Exactly solvable pieces for the SU(4) Heisenberg model on the anisotropic kagome lattice, J = (1/4, 1)

SU(4) spins, each with four colours, sit on the infinite anisotropic kagome lattice. Its 2D cell has three sites (A, B1, B2), and B1(0,1) is B1 shifted by (0,1) cells. Each cell's six bonds form two symmetry classes:
class 1, J₁ = 1/4: A–B1, A–B1(0,1), A–B2, A–B2(−1,1) (making a connected net)
class 2, J₂ = 1: B1–B2, B1–B2(−1,0) (making chains)
H = Σ J Pᵢⱼ counts each bond once, and Pᵢⱼ swaps two sites' colours. Bound the ground-state energy per site, e.

Decimal bounds are rounded outwards (lower ones down, upper ones up). Gaps and percentages come from the printed numbers.

Let pₖ be the mean of ⟨P⟩ over class k. The classes have 4/3 and 2/3 bonds per site, so e = (1/3)p₁ + (2/3)p₂. An operator inequality on a small piece, averaged over its symmetry copies, constrains p₁ and p₂ in any state. Minimizing e under such constraints gives a lower bound. A piece's sites are numbered as listed. The sum C of all swaps within a set equals Σ (column − row) over the boxes of its Young diagram, which has at most four rows, and subsets' diagrams combine by the Littlewood–Richardson rule. Diagrams are given by row lengths, in the order of the C terms.

Single bonds allow −1 ≤ p₁, p₂ ≤ 1, so e ≥ −1, with the optimum p = (−1, −1).

Stars.
(a) On the four-arm star {B1, A, B2, A(0,−1), B2(−1,0)}, P₁₂+P₁₃+P₁₄+P₁₅ = C(1…5) − C(2…5) has minimum −3, at [2,1³] [2,1,1] (C = −5, −2), and next −2, for example at [2,2,1] [2,2] (C = −2, 0). Its bonds 1–2, 1–4 (class 1) and 1–3, 1–5 (class 2) give 2p₁ + 2p₂ ≥ −3, which the last optimum's −4 violates.
By p₂ ≥ −1 and (a), e = (1/3)p₂ + (1/6)(2p₁ + 2p₂) ≥ −1/3 − 1/2 = −5/6, now at p = (−1/2, −1).

Simplices gain nothing, as p = (−1/2, −1) still satisfies the one inequality kept for these pieces: 2p₁ + p₂ ≥ −3, from equal weights on the triangle {A, B1, B2}.

Pieces with weighted inner bonds gain nothing, as p = (−1/2, −1) still satisfies all 10 inequalities kept for these pieces, which aren't listed here.

Trial states give upper bounds.
A group of n sites, antisymmetrized in n colours, has P = −1 inside. Between groups of n and m sites with s colours in common, ⟨P⟩ = s/(nm).
Colour {A, B1(0,1), B2(−1,1)} with 1,2,3, {B1, A(0,−1), B2(−1,0)} with 2,3,4 and {B2, B1(1,0), A(1,−1)} with 1,2,4, and repeat by (1,1) and (1,−2). Then p₁ = (6 × (−1) + 6 × 2/9)/12 = −7/18 and p₂ = (3 × (−1) + 3 × 2/9)/6 = −7/18, so e ≤ −7/18 < −0.3888.
Colour {A, B2, B1(1,0), A(1,−1)} with 1,2,3,4, {B1, A(0,−1), B1(−1,0), B2(−1,0)} with 1,2,3,4 and {A(0,1), B1(0,2), B2(0,2), B2(−1,2)} with 1,2,3,4, and repeat by (2,−2) and (1,1). Then p₁ = (7 × (−1) + 9 × 1/4)/16 = −19/64 and p₂ = (5 × (−1) + 3 × 1/4)/8 = −17/32, so e ≤ −29/64 < −0.4531.
Random colours have e = 1/4, and the second state gains 45/64 on that.

Each row keeps the pieces above it, except in the last column. Gaps run from the exact fractions above to the −29/64 of the second state, relative to that gain.
pieces added | inequalities kept for these pieces (the strongest for each left side) | e ≥ | gap | e ≥ from these and single bonds
single bonds | 4 | −1.0000 | 78% | −1.0000
stars | 5 | −0.8334 | 54% | −0.8334
simplices | 1 | −0.8334 | 54% | −1.0000
pieces with weighted inner bonds | 10 | −0.8334 | 54% | −1.0000
Of the inequalities kept in all rows together, 14 aren't printed above, as no bound in the table needs them.

So −0.8334 ≤ e ≤ −0.4531. The second state leaves slack 15/32 in p₂ ≥ −1 and 43/32 in (a). Multiplied by 1/3 and 1/6, that is 41% and 59% of the gap of 73/192. With e ≤ −29/64, single bonds and the lettered inequalities force p₁ ≤ 0.641; p₂ ≤ −0.179. Separable pairs have p₂ ≥ 0, so there are entangled bonds in class 2.

Varying J₁ alone also uses:
  4p₁ ≥ −3, from equal weights on the four-arm star {A, B1, B2, B1(0,1), B2(−1,1)}
The bound is then a broken line:
J₁ | optimal p | e ≥
0 to 1/2 | (−1/2, −1) | −2/3 − (2/3)J₁
1/2 to 2 | (−3/4, −3/4) | −1/2 − J₁